Testing whether energies add for a quartic-plus-sextic potential in four dimensions

(a) A particle in four dimensions has H = −∇² + V with V = 9r⁶ + r⁴/2 (ħ²/2m = 1). E₀ is its lowest energy. The ground state has no node, so work among radial states. Here ∇²ψ = ψ″ + 3ψ′/r, with weight r³. Let e₁ and e₂ be the corresponding energies with V replaced by V₁ = 9r⁶ and by V₂ = r⁴/2. Prove or refute the claim E₀ ≥ e₁ + e₂.
(b) A particle in four dimensions has H = −∇² + V with V = 9r⁶ + r⁴/2 (ħ²/2m = 1). E₀ is its lowest energy with angular momentum ℓ = 1. Writing ψ = rYf(r), with Y a spherical harmonic, makes f a radial function in 6 dimensions, with ∇²f = f″ + 5f′/r and weight r⁵. Let e₁ and e₂ be the corresponding energies with V replaced by V₁ = 9r⁶ and by V₂ = r⁴/2. Prove or refute the claim E₀ ≥ e₁ + e₂.
(c) A particle in four dimensions has H = −∇² + V with V = 9r⁶ + r⁴/2 (ħ²/2m = 1). E₀ is its lowest energy with angular momentum ℓ = 3. Writing ψ = r³Yf(r), with Y a spherical harmonic, makes f a radial function in 10 dimensions, with ∇²f = f″ + 9f′/r and weight r⁹. Let e₁ and e₂ be the corresponding energies with V replaced by V₁ = 9r⁶ and by V₂ = r⁴/2. Prove or refute the claim E₀ ≥ e₁ + e₂.

Bounds are rounded outwards (lower ones down, upper ones up). Percentages and bounds on e₁ + e₂ come from the rounded numbers as printed.

(a) Adding the two Hamiltonians counts the kinetic energy twice, so the claim is not automatic. For real W(r), integrating ‖ψ′ + Wψ‖² by parts gives H = A†A + U, with A = d/dr + W and U = V + div W − W², where div W = W′ + 3W/r (it is enough to treat ψ that vanish near r = 0). As A†A ≥ 0, H ≥ inf U, and a number lies under U if the difference can be written with no negative term.

For V₁. With W = br³ + ar, U = (9 − b²)r⁶ − 2abr⁴ + (6b − a²)r² + 4a, and inf U is largest near a = 2.63 and b = 1.73. For W = 5r³/3 + 8r/3,
  div W = 10r² + 32/3 and W² = 25r⁶/9 + 80r⁴/9 + 64r²/9
  U = 56r⁶/9 − 80r⁴/9 + 26r²/9 + 32/3
  U − 52/5 = 56r⁶/9 − 80r⁴/9 + 26r²/9 + 4/15 = (r² − 3/4)²(56r²/9 + 4/9) + r²/18 + 1/60 ≥ 0
so e₁ ≥ 52/5 = 10.4.

For V₂. With W = ar, U = r⁴/2 − a²r² + 4a, and inf U is largest near a = 1.26. For W = 4r/3,
  div W = 16/3 and W² = 16r²/9
  U = r⁴/2 − 16r²/9 + 16/3
  U − 15/4 = r⁴/2 − 16r²/9 + 19/12 = (1/2)(r² − 16/9)² + 1/324 ≥ 0
so e₂ ≥ 15/4 = 3.75.

For V. The state ψ = e^(−ar²/2) has ⟨rⁿ⁺²⟩/⟨rⁿ⟩ = (n + 4)/(2a), and kinetic energy 2a. So ⟨H⟩ = 2a + 216/a³ + 3/a², which has a minimum near a = 4.28, and a = 4 gives E₀ ≤ 8 + 27/8 + 3/16 = 185/16 < 11.57.

So E₀ ≤ 11.57 < 14.15 ≤ e₁ + e₂, and the claim is false. Numerically (uncertified) e₁ ≈ 10.909, e₂ ≈ 4.281 and E₀ ≈ 11.083, so the sum is off by 37% of the zero-point energy.

(b) For real W(r), integrating ‖f′ + Wf‖² by parts gives H = A†A + U, with A = d/dr + W and U = V + div W − W², where div W = W′ + 5W/r (it is enough to treat f that vanish near r = 0).

For V₁. With W = br² + a/r, U = 9r⁶ − b²r⁴ + (7b − 2ab)r + (4a − a²)/r², and inf U is largest near a = 0.396 and b = 4.43. For W = 35r²/8 + 7/(16r),
  div W = 245r/8 + 7/(4r²) and W² = 1225r⁴/64 + 245r/64 + 49/(256r²)
  U = 9r⁶ − 1225r⁴/64 + 1715r/64 + 399/(256r²)
  r²(U − 23029/1280) = 9r⁸ − 1225r⁶/64 + 1715r³/64 − 23029r²/1280 + 399/256 = (r − 1)²[r(r − 1/2)²(9r³ + 17137r²/640 + 20441r/640 + 57071/2560) + (1271/1280)(r − 5/4)² + 269r/10240 + 29/4096] + 143r⁷/640 ≥ 0
so e₁ ≥ 23029/1280 > 17.99.

For V₂. With W = ar, U = r⁴/2 − a²r² + 6a, and inf U is largest near a = 1.44. For W = 3r/2,
  div W = 9 and W² = 9r²/4
  U = r⁴/2 − 9r²/4 + 9
  U − 207/32 = r⁴/2 − 9r²/4 + 81/32 = (1/2)(r² − 9/4)² ≥ 0
so e₂ ≥ 207/32 > 6.46.

For V. The state f = e^(−ar²/2) has ⟨rⁿ⁺²⟩/⟨rⁿ⟩ = (n + 6)/(2a), and kinetic energy 3a. So ⟨H⟩ = 3a + 540/a³ + 6/a², which has a minimum near a = 4.86, and a = 5 gives E₀ ≤ 15 + 108/25 + 6/25 = 489/25 = 19.56.

So E₀ ≤ 19.56 < 24.45 ≤ e₁ + e₂, and the claim is false. Numerically (uncertified) e₁ ≈ 18.744, e₂ ≈ 7.086 and E₀ ≈ 19.011, so the sum is off by 36% of the height above the bottom of the well.

(c) For real W(r), integrating ‖f′ + Wf‖² by parts gives H = A†A + U, with A = d/dr + W and U = V + div W − W², where div W = W′ + 9W/r (it is enough to treat f that vanish near r = 0).

For V₁. With W = ar, U = 9r⁶ − a²r² + 10a, and inf U is largest near a = 5.10. For W = 5r,
  div W = 50 and W² = 25r²
  U = 9r⁶ − 25r² + 50
  U − 271/8 = 9r⁶ − 25r² + 129/8 = (r² − 1)²(9r² + 10) + 8(r² − 7/8)² ≥ 0
so e₁ ≥ 271/8 > 33.87.

For V₂. With W = ar, U = r⁴/2 − a²r² + 10a, and inf U is largest near a = 1.71. For W = 5r/3,
  div W = 50/3 and W² = 25r²/9
  U = r⁴/2 − 25r²/9 + 50/3
  U − 64/5 = r⁴/2 − 25r²/9 + 58/15 = (1/2)(r² − 25/9)² + 7/810 ≥ 0
so e₂ ≥ 64/5 = 12.8.

For V. Take f = φ = r² e^(−4r²), so that f′/φ = 2/r − 8r. Averaging over the normalized φ², ⟨rⁿ⁺²⟩/⟨rⁿ⟩ = (n + 14)/16, so ⟨1/r²⟩ = 4/3, ⟨r²⟩ = 7/8, ⟨r⁴⟩ = 7/8 and ⟨r⁶⟩ = 63/64. Then
  kinetic = ⟨64r² − 32 + 4/r²⟩ = 56 − 32 + 16/3 = 88/3
  potential = ⟨9r⁶ + r⁴/2⟩ = 567/64 + 7/16 = 595/64
and E₀ ≤ 88/3 + 595/64 = 7417/192 < 38.64.

So E₀ ≤ 38.64 < 46.67 ≤ e₁ + e₂, and the claim is false. Numerically (uncertified) e₁ ≈ 37.935, e₂ ≈ 13.555 and E₀ ≈ 38.390, so the sum is off by 34% of the height above the bottom of the well.